An off-centre donor in a flat parabolic dot

The confinement has ω_x = 0.5 and ω_y = 0.5. In effective atomic units and without spin, H = ½p² + 0.125(x − 2)² + 0.125y² − 1/r. Enclose E, the lowest level with even parity under y → −y, in the 2D continuum.

Bounds, including intermediate ones, are rounded outwards (lower ones down, upper ones up), and each ε up to which W ≥ 0 is proved is rounded down. Gaps and percentages come from the printed numbers.

Expanded, H = H₀ − 1/r with H₀ = ½p² + 0.125r² − ½x + 0.5. Its normal modes have Ω = 0.5 along x; Ω = 0.5 along y. So its spectrum in the sector starts at E₀ = 0.5.

Dropping the harmonic terms leaves the Coulomb level n = 1/2, so E ≥ −2. Giving 0.49p² to the attraction puts its level n = 1/2 at −2/0.98. Then H₀ − 0.49p² starts at 0.5·√0.02 ≥ 0.070. Together, E ≥ −1.971. From above, the trial function e^(−λr) with n, abs(m) = 1/2, 0 has ⟨H⟩ = 0.5λ² − 2λ + 0.5 + 0.1875/λ², and λ = 2 gives E ≤ −1.453.

To prove E ≥ ε, show that H − ε has no negative eigenvalue. For a share t of the kinetic energy, write H − ε = [t(p² + λ²)/2 − 1/r] + W. The bracket is diagonal in the Sturmians, which are Coulomb functions with the common exponent λ and ⟨1/r⟩ = 1. Its entries are tλn − 1, with n = radial nodes + |m| + ½, so only the first few are negative. If W ≥ 0, then W ≥ WP(PWP)⁻¹PW for any projector P (Aronszajn), and with P on a few Sturmians that leaves a finite matrix. For one function φ, with w = ⟨s, Wφ⟩ on each Sturmian s, the determinant changes sign, so that one negative eigenvalue is lifted, if ⟨φ, Wφ⟩ + Σw²/(tλn − 1) < 0. Sturmians left out of a table have w = 0.

Take t = 0.72, λ = 2.2 and ε = −1.482. Then H₀ − 0.36p² starts at 0.5·√0.28 ≥ 0.26457. That is at least ε + tλ²/2 = 0.2604, so W ≥ 0. For the single Sturmian φ with n, abs(m) = 1/2, 0,
  Wφ = [0.308/r − 0.438 + 0.125r² − ½x]φ.
The table has each operator's element between s and φ at λ = 1. By scaling, w is their sum with the weights −0.438/2.2 ≈ −0.19909, 0.125/2.2³ ≈ 0.011739 and −0.5/2.2² ≈ −0.10331, plus 0.308 for s = φ.
s (n, abs(m)) | overlap | r² | x | w | tλn − 1 | w²/(tλn − 1)
1/2, 0 | 1/2 | 3/4 | 0 | 0.2173 | −0.208 | −0.2270
3/2, 0 | −1/2 | −9/4 | 0 | 0.07313 | 1.376 | 0.003887
3/2, 1 | 0 | 0 | 3/4 | −0.07748 | 1.376 | 0.004363
5/2, 0 | 0 | 9/4 | 0 | 0.02641 | 2.96 | 2.4e-4
5/2, 1 | 0 | 0 | −√3/4 | 0.04473 | 2.96 | 6.8e-4
7/2, 0 | 0 | −3/4 | 0 | −0.008804 | 4.544 | 1.7e-5
The last column and ⟨φ, Wφ⟩ = 0.2173 add up to −5.1e-4 < 0. That lifts the bracket's only negative entry, so E ≥ −1.482.

Now P takes all Sturmians with n ≤ N. The upper bound is Rayleigh–Ritz's in the same shells, with its own λ, and both are checked in interval arithmetic.
N | functions | λ | t | lower | upper | gap/binding | seconds, given λ
1/2 | 1 | 2.1 | 0.77 | −1.4793 | −1.453 | 0.013 | 0.01
3/2 | 3 | 1.8 | 0.96 | −1.47275 | −1.47168 | 5.4e-4 | 0.01
5/2 | 6 | 2.3 | 0.66 | −1.472638 | −1.472500 | 7.0e-5 | 0.01
9/2 | 15 | 2.3 | 0.66 | −1.4725902 | −1.4725884 | 9.1e-7 | 0.01
The binding energy obeys 1.9725884 ≤ E₀ − E ≤ 1.9725902, and relative gaps use its lower end. The earlier lower bounds fall short of the best upper one by 27% (free atom), 25% (shared kinetic energy) and 0.48% (one-function projection). For a host like ZnSe (mass 0.16, permittivity 9) the energy unit is 53.8 meV, so this level lies about 106 meV below E₀.

Perturbation theory from −2 adds 35/64 at first order, and −0.002426 (|m| = 0) and −21/1024 (|m| = 1) at second order. Its total, −1.47606, is below the best lower bound by 0.18% of the binding energy.

At N = 5/2 and λ = 2.3, a small t leaves more Sturmians with tλn < 1, and a large t makes W ≥ 0 fail sooner:
t | 1/(tλ) | W ≥ 0 is proved up to ε = | lower
0.07 | 6.21 | 0.297 | none found
0.2 | 2.17 | −0.082 | −1.4736
0.4 | 1.09 | −0.671 | −1.47280
0.66 | 0.659 | −1.455 | −1.472638
0.82 | 0.530 | −1.957 | −1.957

The best Ritz function's moments (uncertified), with the first trial's in brackets, are ⟨1/r⟩ ≈ 4.02 (4.00), ⟨x²⟩ ≈ 0.192 (0.188), ⟨y²⟩ ≈ 0.178 (0.188) and ⟨x⟩ ≈ 0.0724 (0). The weights of abs(m) = 0, 1 and 2 are 0.9924, 0.0075 and 8.7e-5.

Varying the offset, which leaves E₀ the same:
offset | binding at least | at most
0.2 | 2.4503 | 2.4504
1.2 | 2.2812 | 2.2814
2 | 1.9725 | 1.9726
2.6 | 1.6404 | 1.6405

The sector's lowest level of H + gx is concave in g, and its slope is the mean ⟨x⟩. So the chords between lower bounds at ±g and E ≤ −1.4725884 enclose that mean.
g | lower at g | lower at −g | mean ≥ | ≤
0.1 | −1.4661688 | −1.4806999 | 0.064 | 0.082
0.01 | −1.4718749 | −1.4733223 | 0.0713 | 0.0734
0.002 | −1.4724458 | −1.4727353 | 0.0713 | 0.0735